A particle in a floor plan of 14 rectangles

· · A · · ·
· B C D E F
G H I J K ·
· L M N · ·

The columns are 3, 2, 2, 1, 2 and 4 wide, and the rows, from the top, 2, 4, 1 and 2 high. Bound the lowest eigenvalue λ of the continuum −∇² in the lettered region, with ψ = 0 on its walls. Where is the coarse lower bound's slack?

Bounds are rounded outwards (lower ones down, upper ones up). Gaps come from the printed bounds.

Enlarging the region lowers λ, so the enclosing 14×9 box gives λ ≥ π²(1/196 + 1/81) ≥ 0.1722. Rounding it into a disc of the same area 68 also lowers it (Faber–Krahn), so λ ≥ 2.4048²π/68 ≥ 0.2671. Along a wall-to-wall chord of length ℓ, the kinetic energy is at least π²/ℓ² per unit probability. Summed over the axis-parallel chords through a point, 1/ℓ² is 1/121 + 1/81 = 202/9801 in C; 1/100 + 1/81 = 181/8100 in I; 1/121 + 1/49 = 170/5929 in B and D; 1/100 + 1/49 = 149/4900 in H and J; 1/121 + 1/25 = 146/3025 in E; 1/100 + 1/25 = 1/20 in K; and no less in A, F, G, L, M and N. So λ ≥ 202π²/9801 ≥ 0.2034.

The inscribed 7×5 rectangle BCDEHIJK gives λ ≤ 74π²/1225 ≤ 0.5963. A better trial state mixes the normalized ground states of four rectangles, each extended by zero: u₁ on BCDEHIJK (7×5, level 0.5963), u₂ on BCDHIJLMN (5×7, level 0.5963), u₃ on BCDEF (11×4, level 0.6985) and u₄ on ACIM (2×9, level 2.590). Where they overlap, (∫uᵢuⱼ, ∫∇uᵢ·∇uⱼ) is (0.737, 0.298) for u₁u₂; (0.721, 0.344) for u₁u₃; (0.574, 0.186) for u₁u₄; (0.373, 0.106) for u₂u₃; (0.673, 0.349) for u₂u₄; (0.324, 0.0661) for u₃u₄. These are rounded to the safe side, and ψ = 8u₁ + 10u₂ + 5u₃ + u₄ has ∫ψ² ≥ 428.784 and ∫|∇ψ|² ≤ 214.2627, so λ ≤ 0.4997.

Hersch's method gives each shared edge its own number p, and adds p∫ψ² over that edge to the energy on one side and −p∫ψ² on the other, which changes nothing in total. Each rectangle then separates into intervals with these Robin coefficients at their ends (∞ at walls), and λ is at least the lowest rectangle's level. The table gives each interval's two coefficients and its ground state, with rounded constants and coordinates measured within the rectangle, and adds up the exact levels, each rounded down.

rectangle | x ends: ground state | y ends: ground state | level ≥
A | (∞, ∞): sin(πx/2) | (−1.44, ∞): sinh(1.43(2−y)) | 2.467 − 2.047 = 0.420
B | (∞, −0.37): sin(0.430x) | (0.13, ∞): sin(0.461(4−y)) | 0.185 + 0.212 = 0.397
C | (0.37, 0.11): cos(0.458x − 0.68) | (0.2, 1.44): sin(0.429(4−y) + 0.29) | 0.209 + 0.184 = 0.393
D | (−0.11, 0.23): cos(0.302x + 0.35) | (0.41, ∞): sin(0.552(4−y)) | 0.091 + 0.305 = 0.396
E | (−0.23, 0.49): sin(0.121(2−x) + 0.24) | (0.78, ∞): sin(0.618(4−y)) | 0.014 + 0.381 = 0.395
F | (−0.49, ∞): sinh(0.467(4−x)) | (∞, ∞): sin(πy/4) | −0.219 + 0.616 = 0.397
G | (∞, −3.07): sinh(3.07x) | (∞, ∞): sin(πy) | −9.425 + 9.869 = 0.444
H | (3.07, −0.29): sin(0.412x + 0.13) | (0.44, −0.13): cos(0.478y − 0.74) | 0.169 + 0.228 = 0.397
I | (0.29, 0.23): cos(0.488x − 0.54) | (0.46, −0.2): cos(0.393y − 0.86) | 0.238 + 0.154 = 0.392
J | (−0.23, 0.65): cos(0.487x + 0.44) | (1.02, −0.41): sin(0.399y + 0.37) | 0.236 + 0.159 = 0.395
K | (−0.65, ∞): sinh(0.489(2−x)) | (∞, −0.78): sin(0.795y) | −0.239 + 0.631 = 0.392
L | (∞, −0.27): sin(0.561x) | (∞, −0.44): sin(0.296y) | 0.314 + 0.087 = 0.401
M | (0.27, 0.5): cos(0.576x − 0.44) | (∞, −0.46): sin(0.243y) | 0.332 + 0.059 = 0.391
N | (−0.5, ∞): sin(1.17(1−x)) | (∞, −1.02): sinh(0.980y) | 1.358 − 0.962 = 0.396

Hence λ ≥ 0.391, set by M. Subdividing tightens this. Each row below uses the optimal p on its grid for the lower bound, and Rayleigh–Ritz with piecewise biquadratic functions for the upper one. Graded parts grow as 1:3:5:… from both ends.

parts per side | numbers p | functions | lower | upper | gap/upper | time
1 | 18 | 37 | 0.395 | 0.425 | 7.1% | 9 ms
2 equal | 92 | 185 | 0.402 | 0.420 | 4.3% | 20 ms
4 equal | 408 | 817 | 0.4093 | 0.4175 | 2.0% | 50 ms
8 equal | 1712 | 3425 | 0.4130 | 0.4168 | 0.91% | 0.2 s
8 graded | 1712 | 3425 | 0.4146 | 0.4164 | 0.43% | 0.2 s
16 graded | 7008 | 14017 | 0.41583 | 0.41633 | 0.12% | 1.3 s

The certificate's 0.391 closes 83% of the gap between Faber–Krahn's 0.2671 and the upper bound 0.41633.

With undivided rectangles, the best p makes all 14 levels equal, and their Lagrange multipliers act as probabilities. On the best trial state the 14 inequalities have a total slack of 0.41633 − 0.395 ≈ 0.021. The shares, uncertified, are:

rectangle | multiplier | trial probability | slack
C | 35.2% | 36.4% | 28.3%
D | 16.1% | 16.2% | 4.8%
E | 15.9% | 14.8% | 19.1%
B | 8.8% | 9.4% | 3.7%
I | 8.2% | 8.6% | 2.1%
M | 3.9% | 3.9% | 0.7%
H | 2.9% | 2.8% | 5.1%
F | 3.2% | 2.7% | 3.4%
J | 2.6% | 2.3% | 20.3%
L | 1.4% | 1.4% | 0.3%
K | 0.9% | 0.8% | 6.2%
N | 0.5% | 0.5% | 3.5%
A | 0.4% | 0.2% | 2.2%
G | <0.1% | <0.1% | 0.3%